A one-dimensional mixture of two Bose gases and two Fermi gases with contact repulsion

Spinless particles fill an infinite line, with ħ = 1, total density 1 and pair potentials λc δ(x − x′). We bound the ground-state energy per particle, E, at λ = 0.05, 0.2, 1 and 10.

Species | Density | Mass | c with A | c with B | c with C | c with D
A (boson) | 0.2 | 1 | 3 | 2 | 3 | 0
B (boson) | 0.2 | 1 | 2 | 2 | 1 | 1
C (fermion) | 0.5 | 1 | 3 | 1 | – | 4
D (fermion) | 0.1 | 1 | 0 | 1 | 4 | –

Bounds on E and e(γ) are rounded outwards (lower ones down, upper ones up). Gaps come from the printed numbers.

A Lieb–Liniger gas of density n, inverse mass μ and coupling g has the energy density μn³e(γ)/2, with γ = g/(μn). Here e rises from γ at weak coupling to π²/3, and is enclosed from its integral equation, at the unrounded γ. The lowest state of any symmetry is bosonic, so this is a lower bound for any set of species that share μ and g. Split H into such pieces, where the μ's of those that hold a species add to at most its 1/mass, and the g's of those that hold a pair to at most its λc. The pieces' energies add to a lower bound. Like fermions never meet, so their coupling counts as ∞.

λ | Piece | n | μ | g | γ | e(γ) ≥ | Energy
0.05 | ABC | 0.9 | 0.018 | 0.05 | 3.09 | 1.374 | 0.00901
0.05 | AB | 0.4 | 0.97 | 0.05 | 0.129 | 0.1103 | 0.00342
0.05 | AC | 0.7 | 0.011 | 0.05 | 6.49 | 1.982 | 0.00374
0.05 | CD | 0.6 | 0.024 | 0.2 | 13.9 | 2.526 | 0.00655
0.05 | C | 0.5 | 0.947 | ∞ | ∞ | 3.289 | 0.19467
0.05 | D | 0.1 | 0.976 | ∞ | ∞ | 3.289 | 0.00161
So E ≥ 0.2190. Unused coupling: AC 0.05, BD 0.05.
0.2 | ABC | 0.9 | 0.073 | 0.2 | 3.04 | 1.363 | 0.0363
0.2 | AB | 0.4 | 0.88 | 0.18 | 0.511 | 0.3729 | 0.0105
0.2 | AC | 0.7 | 0.047 | 0.219 | 6.66 | 2.002 | 0.0161
0.2 | BD | 0.3 | 0.047 | 0.0192 | 1.36 | 0.8045 | 0.0005
0.2 | CD | 0.6 | 0.096 | 0.8 | 13.9 | 2.526 | 0.0262
0.2 | C | 0.5 | 0.784 | ∞ | ∞ | 3.289 | 0.1612
0.2 | D | 0.1 | 0.857 | ∞ | ∞ | 3.289 | 0.0014
So E ≥ 0.252. Unused coupling: AA 0.001, AB 0.02, AC 0.181, BB 0.0008, BD 0.1808.
1 | ABC | 0.9 | 0.32 | 1 | 3.47 | 1.468 | 0.1712
1 | AB | 0.4 | 0.0098 | 0.0065 | 1.66 | 0.9250 | 0.0003
1 | AC | 0.7 | 0.36 | 1.9935 | 7.91 | 2.137 | 0.1319
1 | BD | 0.3 | 0.6702 | 0.9935 | 4.94 | 1.759 | 0.0159
1 | CD | 0.6 | 0.32 | 4 | 20.8 | 2.743 | 0.0948
1 | D | 0.1 | 0.0098 | ∞ | ∞ | 3.289 | 0.00002
So E ≥ 0.414. Unused coupling: AB 0.9935, AC 0.0065, BD 0.0065.
10 | ABC | 0.9 | 1 | 10 | 11.1 | 2.383 | 0.8686
10 | D | 0.1 | 1 | ∞ | ∞ | 3.289 | 0.0016
So E ≥ 0.870. Unused coupling: AA 20, AB 10, AC 20, BB 10, BD 10, CD 40.

From above, a group of species shares one Lieb–Liniger wavefunction, with μ averaged over its particles and g over its pairs. Groups that overlap are independent, and add the mean field λc n n′ for each two of their species. Separate domains divide the line; n is then the density inside one, and its energy is weighted by its share.

λ | Group | Domain (share) | n | μ | g | γ | e(γ) ≤ | Energy
0.05 | AB | 1 (1) | 0.4 | 1 | 0.1125 | 0.281 | 0.22306 | 0.00714
0.05 | C | 1 (1) | 0.5 | 1 | ∞ | ∞ | 3.2899 | 0.20562
0.05 | D | 1 (1) | 0.1 | 1 | ∞ | ∞ | 3.2899 | 0.00164
Mean field adds 0.03100, so E ≤ 0.2454.
0.2 | AB | 1 (1) | 0.4 | 1 | 0.45 | 1.13 | 0.6990 | 0.0224
0.2 | C | 1 (1) | 0.5 | 1 | ∞ | ∞ | 3.290 | 0.2056
0.2 | D | 1 (1) | 0.1 | 1 | ∞ | ∞ | 3.290 | 0.0016
Mean field adds 0.1240, so E ≤ 0.354.
1 | A | 1 (0.22) | 10/11 | 1 | 3 | 3.30 | 1.428 | 0.1180
1 | D | 1 (0.22) | 5/11 | 1 | ∞ | ∞ | 3.290 | 0.0340
1 | B | 2 (0.78) | 10/39 | 1 | 2 | 7.80 | 2.127 | 0.0140
1 | C | 2 (0.78) | 25/39 | 1 | ∞ | ∞ | 3.290 | 0.3380
Mean field adds 0.1282, so E ≤ 0.633.
10 | A | 1 (0.22) | 10/11 | 1 | 30 | 33.0 | 2.9261 | 0.2418
10 | D | 1 (0.22) | 5/11 | 1 | ∞ | ∞ | 3.2899 | 0.0340
10 | B | 2 (0.21) | 20/21 | 1 | 20 | 21.0 | 2.7474 | 0.2492
10 | C | 3 (0.57) | 50/57 | 1 | ∞ | ∞ | 3.2899 | 0.6329
So E ≤ 1.158.

Method | λ = 0.05 | λ = 0.2 | λ = 1 | λ = 10
E ≥, pieces of one species (0.03 s per λ) | 0.2107 | 0.216 | 0.226 | 0.232
E ≥, pieces of up to two species (0.08 s) | 0.2167 | 0.242 | 0.366 | 0.568
E ≥, pieces of up to three species (0.1 s) | 0.2190 | 0.252 | 0.414 | 0.870
E ≥, pieces of up to four species (0.1 s) | 0.2190 | 0.252 | 0.414 | 0.870
E ≤, all independent | 0.2458 | 0.357 | 0.927 | 7.233
E ≤, one group | 1.6450 | 1.645 | 1.645 | 1.645
E ≤, all apart | 0.5313 | 0.707 | 1.072 | 1.543
E ≤, best grouping | 0.2454 | 0.354 | 0.633 | 1.158
best gap/upper bound | 11% | 29% | 35% | 25%